Choosing among the T1 and T2′ conditions: the nitrite ion with its O1–N–O3 angle at 100°, in 6-31G

The nitrite ion (NO₂⁻, SMILES O=N[O-], with its heavy atoms numbered from the left), with its O1–N–O3 angle set to 100°. Its nuclei are fixed at these points, in Å:
O1 0 −0.974 0.249
N 0 0 −0.569
O3 0 0.974 0.249
We keep 18 electrons in 24 localized RHF/6-31G orbitals, and freeze 6 core electrons. Filled in Hartree–Fock: 1 = s(O1), 2 = p(O1), 3 = σ(O1–N), 4 = πx(O1–N), 5 = sp(N), 6 = σ(N–O3), 7 = πx(N–O3), 8 = s(O3), 9 = p(O3). Empty: 10 = σ*(O1–N), 11 = πx*(O1–N–O3), 12 = σ*(N–O3). Outer (empty, and beyond the valence shells): 13–16 = s, px, py, pz on O1; 17–20 = s, px, py, pz on N; 21–24 = s, px, py, pz on O3.

H is the Hamiltonian in these orbitals, defined by its integrals rounded to doubles, and E₀ is its lowest singlet energy, in this finite basis and not the continuum. Energies are in millihartree, measured from the Hartree–Fock energy, rounded to −203.93435 hartree. Hartree–Fock means the solution that our iterations reach, which need not be the lowest. Bounds are proved, rounding errors included, and other numbers are only computed. The bounds are rounded outwards, and the windows between them come from the printed numbers. A solve can stop short of its optimum, usually by under 0.1 millihartree, so two solves of the same program can differ slightly.

A lower bound L comes from a semidefinite program that writes H − L as a sum of squares, plus terms that vanish at this electron number and spin. The P, Q and G conditions supply the squares O†O in which O is a sum of terms a_p a_q (P), of terms a†_p a†_q (Q), or of terms a†_p a_q and a constant (G). The T2′ condition supplies (C + u)†(C + u) + (C + v)(C + v)†, whose three-body parts cancel. Here C is a sum of cubic terms a†_p a_q a_r, and u and v are sums of single annihilators. The T1 condition supplies C†C + CC† with C a sum of terms a_p a_q a_r. For a singlet, T1 and T2′ each split by the spin of C, into a doublet and a quartet part. The quartet part of T2′ has no u or v, so it is plain T2. The dual program minimizes the energy over one- and two-electron density matrices that give the vanishing terms a zero mean and no allowed square a negative one. No real state need have these relaxed density matrices. A square's mean is a quadratic form in its coefficients, so each condition says that this form's matrix has no negative eigenvalue. To write it, we normal-order the terms with respect to Hartree–Fock, and count distinct products of spin-orbital operators as orthonormal.

An upper bound comes from a trial state, for which we try two or more choices of orbitals and starting point, suggested by a rough solve with the whole T2′ doublet, and keep the most promising. Apart from the bound, we compute the state's second-order perturbation correction, from a random sample of its terms if there are too many to sum.

A selected-CI trial state of about 500,000 determinants in localized orbitals gives E₀ ≤ −383.1, and second-order perturbation theory would lower its energy by 7.2. P and G alone give E₀ ≥ −545.4, so the window between the bounds is 162.3 wide.

P, Q, G and the whole T2′ doublet give E₀ ≥ −394.0, a window of 10.9. With all of T1 and the T2 quartet as well, E₀ ≥ −393.8, a window of 10.7.

In full, the cubic conditions have 4600 rows (T1 doublet), 2024 rows (T1 quartet), 13824 rows (T2′ doublet) and 6624 rows (T2 quartet), one for each independent cubic term. We now start again without them, and add only some at a time, chosen by where their three orbital indices lie. Each round tries several additions, and keeps the one that gains most per new row. We stop after nine rounds, or sooner if we have fewer than four additions to try, or if what is left to gain is under 3% of the rise from our first bound to the whole T2′ doublet's. The sets of orbitals are these.
set | what it holds | orbitals
occupied | the filled orbitals | 1–9
π | the π bonds and antibonds | 4, 7, 11
empty | the empty orbitals | 10–24
correlated | the orbitals whose occupation changes most in the trial state | 2–7, 9–12

Before trying a change, we find the lowest and the fifth-lowest eigenvalue of the enlarged matrix at the present relaxed density matrices, in thousandths. A negative eigenvalue is a violation, and any above −0.05 is shown as 0.

For each cubic condition we consider all its rows, those with a repeated index, and those with at least one, two or three indices in each set. A round's candidates are the ones that would add at least 20 rows and at least 25% to our cubic rows, with only one of each size for each condition. If there are more than nine, we make a quick estimate of the lowest eigenvalue with each, and try the six with the lowest ratio of that to √(new rows), and three others at random. We also try Q in every round until we add it.

Round 1. We try Q and 9 of the 52 candidates.
addition | new rows | lowest eigenvalue | fifth
(a) Q, in full | 576 | −208.1 | −32.1
(b) T1 doublet, at least two indices in the π set | 197 | −76.3 | −74.6
(c) T1 doublet, all three indices in the correlated set | 330 | −163.1 | −38.1
(d) T1 doublet, a repeated index | 552 | −190.2 | −188.7
(e) T1 doublet, in full | 4600 | −208.1 | −207.3
(f) T1 quartet, all three indices in the empty set | 455 | 0 | 0
(g) T2′ doublet, all three indices in the π set | 27 | −103.3 | −37.9
(h) T2′ doublet, all three indices in the empty set | 3375 | −3.0 | −1.7
(i) T2′ doublet, all three indices in the correlated set | 1000 | −197.2 | −173.2
(j) T2′ doublet, a repeated index | 1680 | −217.4 | −199.8
Gains (here and below, from the unrounded bounds), largest first: (e) 83.4, (a) 53.6, (j) 47.3, (i) 30.8, (d) 24.7, (c) 16.3, (b) 9.0, (g) 4.0, (h) 1.0, (f) 0.00.
We add (g), which gives E₀ ≥ −541.5, a window of 158.4.

Round 2, with 27 rows of T2′ doublet. We try Q and 9 of the 51 candidates.
addition | new rows | lowest eigenvalue | fifth
(a) Q, in full | 576 | −174.4 | −25.2
(b) T1 doublet, all three indices in the correlated set | 330 | −124.9 | −32.9
(c) T1 doublet, a repeated index | 552 | −156.5 | −155.8
(d) T1 quartet, at least one index in the empty set | 1940 | −38.4 | −34.2
(e) T2′ doublet, all three indices in the occupied set | 721 | −152.1 | −96.1
(f) T2′ doublet, at least two indices in the occupied set | 4354 | −154.7 | −103.5
(g) T2′ doublet, at least two indices in the π set | 567 | −81.3 | −42.1
(h) T2′ doublet, all three indices in the correlated set | 973 | −154.6 | −131.2
(i) T2′ doublet, a repeated index | 1659 | −180.9 | −157.5
(j) T2 quartet, in full | 6624 | −56.6 | −41.8
Gains, largest first: (f) 84.1, (j) 62.2, (a) 49.6, (i) 44.2, (h) 26.9, (c) 21.9, (d) 20.4, (e) 15.2, (g) 15.2, (b) 12.8.
We add (a), which gives E₀ ≥ −491.9, a window of 108.8.

Round 3, with 27 rows of T2′ doublet and 576 rows of Q. We try 9 of the 51 candidates.
addition | new rows | lowest eigenvalue | fifth
(a) T1 quartet, at least two indices in the π set | 64 | −4.3 | −0.2
(b) T1 quartet, at least one index in the π set | 694 | −9.5 | −4.5
(c) T2′ doublet, at least two indices in the occupied set | 4354 | −26.5 | −13.3
(d) T2′ doublet, at least one index in the π set | 4536 | −27.3 | −16.2
(e) T2′ doublet, all three indices in the empty set | 3374 | −2.7 | −1.6
(f) T2′ doublet, all three indices in the correlated set | 973 | −12.8 | −8.4
(g) T2′ doublet, at least two indices in the correlated set | 5173 | −25.7 | −20.4
(h) T2 quartet, at least one index in the correlated set | 5350 | −11.1 | −8.6
(i) T2 quartet, a repeated index | 552 | −2.5 | −0.8
Gains, largest first: (c) 48.8, (g) 48.4, (d) 31.2, (h) 27.1, (f) 5.3, (b) 4.0, (e) 0.67, (a) 0.41, (i) 0.31.
We add (c), which gives E₀ ≥ −443.1, a window of 60.0.

Round 4, with 4381 rows of T2′ doublet and 576 rows of Q. We try 9 of the 29 candidates.
addition | new rows | lowest eigenvalue | fifth
(a) T1 doublet, all three indices in the empty set | 1120 | 0 | 0
(b) T1 quartet, at least one index in the correlated set | 1660 | −3.1 | −2.0
(c) T2′ doublet, at least one index in the occupied set | 6069 | −11.0 | −8.3
(d) T2′ doublet, at least one index in the π set | 2583 | −11.3 | −6.4
(e) T2′ doublet, all three indices in the empty set | 3374 | −5.4 | −3.9
(f) T2′ doublet, in full | 9443 | −13.8 | −10.2
(g) T2′ doublet, at least two indices in the correlated set | 2099 | −8.4 | −6.4
(h) T2′ doublet, at least one index in the correlated set | 6851 | −13.3 | −9.7
(i) T2 quartet, at least two indices in the correlated set | 2480 | −3.0 | −2.0
Gains, largest first: (f) 49.1, (h) 46.5, (c) 44.2, (g) 25.1, (d) 24.0, (e) 12.8, (b) 2.7, (i) 1.5, (a) 0.00.
We add (g), which gives E₀ ≥ −417.9, a window of 34.8.

Round 5, with 6480 rows of T2′ doublet and 576 rows of Q. We try 9 of the 21 candidates.
addition | new rows | lowest eigenvalue | fifth
(a) T1 doublet, at least one index in the empty set | 4360 | −2.1 | −2.0
(b) T1 doublet, at least two indices in the correlated set | 1730 | −1.3 | −1.3
(c) T1 doublet, in full | 4600 | −2.2 | −2.0
(d) T1 quartet, at least one index in the correlated set | 1660 | −1.4 | −0.9
(e) T2′ doublet, at least one index in the occupied set | 4320 | −5.6 | −4.0
(f) T2′ doublet, all three indices in the empty set | 3024 | −4.3 | −1.7
(g) T2′ doublet, in full | 7344 | −6.2 | −5.3
(h) T2′ doublet, at least one index in the correlated set | 4752 | −5.7 | −4.4
(i) T2 quartet, at least one index in the occupied set | 5049 | −1.3 | −0.4
Gains, largest first: (g) 24.0, (e) 21.5, (h) 21.4, (f) 7.7, (c) 3.7, (a) 3.5, (i) 0.84, (d) 0.68, (b) 0.44.
We add (e), which gives E₀ ≥ −396.4, a window of 13.3.